Contact forces on a line: energy bounds for ABCD with masses 1 : 4 : 3 : 1

Particles on a continuous line, at zero total momentum, have H = Σpᵢ²/2mᵢ − Σgᵢⱼ δ(xᵢ − xⱼ), with ħ = 1, masses m_A = 1, m_B = 4, m_C = 3 and m_D = 1, and couplings g_AB = 1, g_AC = 1, g_AD = 0, g_BC = 0, g_BD = 1 and g_CD = 2. Bound the bottom E of the spectrum of ABCD, and test its stability.

Bounds given as decimals are rounded outwards (lower ones down, upper ones up), and decimal values of ε down. Percentages come from the printed numbers.

Pairs. If the kinetic energy is shared out as Σaᵢⱼpᵢⱼ², with pᵢⱼ conjugate to xᵢ − xⱼ, each attractive pair contributes at least −g²/4a. With μ the reduced mass, the naive a = 1/(6μ) drops the pairs' overall motion, and Hall and Post's a = (mᵢ + mⱼ)/(2μΣm) does not. Their optimized version also mixes spectators' momenta into each pᵢⱼ (particles are numbered alphabetically). Percentages are gaps to the best upper bound, relative to its size.
The attractive pairs AB, AC, BD and CD get a = (5/24, 2/9, 5/24, 2/9) and E ≥ −6/5 − 9/8 − 6/5 − 9/2 = −321/40 (145%), or a = (25/72, 8/27, 25/72, 8/27) and E ≥ −18/25 − 27/32 − 18/25 − 27/8 ≥ −5.659 (73%). With p₁₂ = (p₁ − p₂)/2 − (89/474)p₃ − (39/158)p₄, p₁₃ = (p₁ − p₃)/2 − (20/123)p₂ − (175/492)p₄, p₂₄ = (p₂ − p₄)/2 + (67/374)p₁ − (14/187)p₃ and p₃₄ = (p₃ − p₄)/2 + (29/129)p₁ + (5/43)p₂, the shares can be a = (0.4015, 0.4085, 0.3591, 0.5917), rounded down, and E ≥ −3.621 (10%).

Orderings. Cut space into the orderings of the particles, and split each contact's g into shares y and y′ for the two orderings that meet there. In one ordering, give the particles numbers u that step up by y from left to right. Completing the squares |∂ᵢΨ + 2mᵢuᵢΨ|², with Σmu shifted to 0, absorbs those shares and leaves the energy ε = −2[Σmu² − (Σmu)²/Σm], so E ≥ min ε. One choice is y = g/2. Another is Barta's, 2mᵢuᵢ = −∂ᵢ ln ψ for ψ = exp(−Σκᵢⱼ|xᵢ − xⱼ|) with κ = μg, and then ε is ψ's local energy. Mirror images are counted together.
Here κ = 4/5 (AB), 3/4 (AC), 0 (AD), 0 (BC), 4/5 (BD) and 3/2 (CD).
ordering | ε for y = g/2 | 2mu from ψ | its ε
ABCD | −22/9 | −31/20, 0, −3/4, 23/10 | −197/50
ABDC | −10 | −31/20, 0, −7/10, 9/4 | −2.290
ACBD | −1 | −31/20, −3/4, 0, 23/10 | −197/50
ACDB | −100/9 | −31/20, −3/4, 7/10, 8/5 | −93/50
ADBC | −7/9 | −31/20, −23/10, 8/5, 9/4 | −5.010
ADCB | −28/9 | −31/20, −23/10, 9/4, 8/5 | −5.010
BACD | −70/9 | −8/5, 1/20, −3/4, 23/10 | −153/50
BADC | −70/9 | −8/5, 1/20, −7/10, 9/4 | −1.410
BCAD | −7/9 | −8/5, −9/4, 31/20, 23/10 | −5.010
BDAC | −31/9 | −8/5, −7/10, 1/20, 9/4 | −1.410
CABD | −5 | −9/4, −1/20, 0, 23/10 | −3.490
CBAD | −7/9 | −9/4, −8/5, 31/20, 23/10 | −5.010
Halving is limited by ACDB, where u = (0, 1/2, 3/2, 2) and E ≥ −2[19 − 11²/9] = −100/9 (239%). Barta's choice is limited by ADBC, and gives E ≥ −5.010 (53%).

Best shares. Maximizing min ε, with y + y′ ≥ g at each contact, is a convex problem, whose solution is rounded here. The last column compares its multipliers with the orderings' probabilities in the best one-term trial state, each rounded so that they add up to 1.
ordering | y | ε | probability
ABCD | 0.69, −0.08, 1.17 | −3.362 | 0.150 / 0.136
ABDC | 0.63, −0.13, 0.83 | −3.369 | 0.097 / 0.110
ACBD | 0.63, 0.08, 1.08 | −3.376 | 0.116 / 0.102
ACDB | 0.49, 0.76, −0.08 | −3.348 | 0.088 / 0.107
ADBC | −0.32, 1.13, 0.11 | −3.363 | 0.084 / 0.066
ADCB | −0.31, 1.24, −0.11 | −3.388 | 0.102 / 0.085
BACD | 0.31, 0.07, 1.06 | −3.350 | 0.083 / 0.097
BADC | 0.37, −0.36, 0.94 | −3.371 | 0.053 / 0.079
BCAD | −0.11, 0.93, 0.31 | −3.388 | 0.068 / 0.058
BDAC | 0.09, 0.36, 0.51 | −3.352 | 0.041 / 0.059
CABD | 0.37, 0.19, 0.91 | −3.406 | 0.062 / 0.056
CBAD | 0.11, 0.81, 0.32 | −3.363 | 0.056 / 0.045
So E ≥ −3.406, and with six decimals in y, E ≥ −3.369 (2.8%, 0.1 s).

Upper bounds. The state exp(−Σ c × gap between neighbours) is continuous if each rate c depends only on the two groups that the gap separates, and an ordering then has weight Π1/c, as does its mirror image.
Barta's ψ has c = 31/20 (A|BCD), 8/5 (B|ACD), 9/4 (C|ABD), 23/10 (D|ABC), 31/20 (AB|CD), 23/10 (AC|BD) and 77/20 (AD|BC), and the weighted mean of its unrounded ε gives E ≤ −3.086. Rates (1.5, 2.1, 2.7, 2.2, 2.1, 2.8, 3.5) give −3.234, and a sum of six such terms gives −3.278 (11 s).

Result. The same method bounds the fragments, whose energies are the break-up thresholds. For the whole cluster, −3.369 ≤ E ≤ −3.278. The thresholds obey E(BCD) ≥ −2.216, E(CD) + E(AB) ≥ −1.900, E(ACD) ≥ −1.895 and E(ABC) ≥ −0.950, and the rest are no lower than the last, so ABCD is stable by at least 1.0.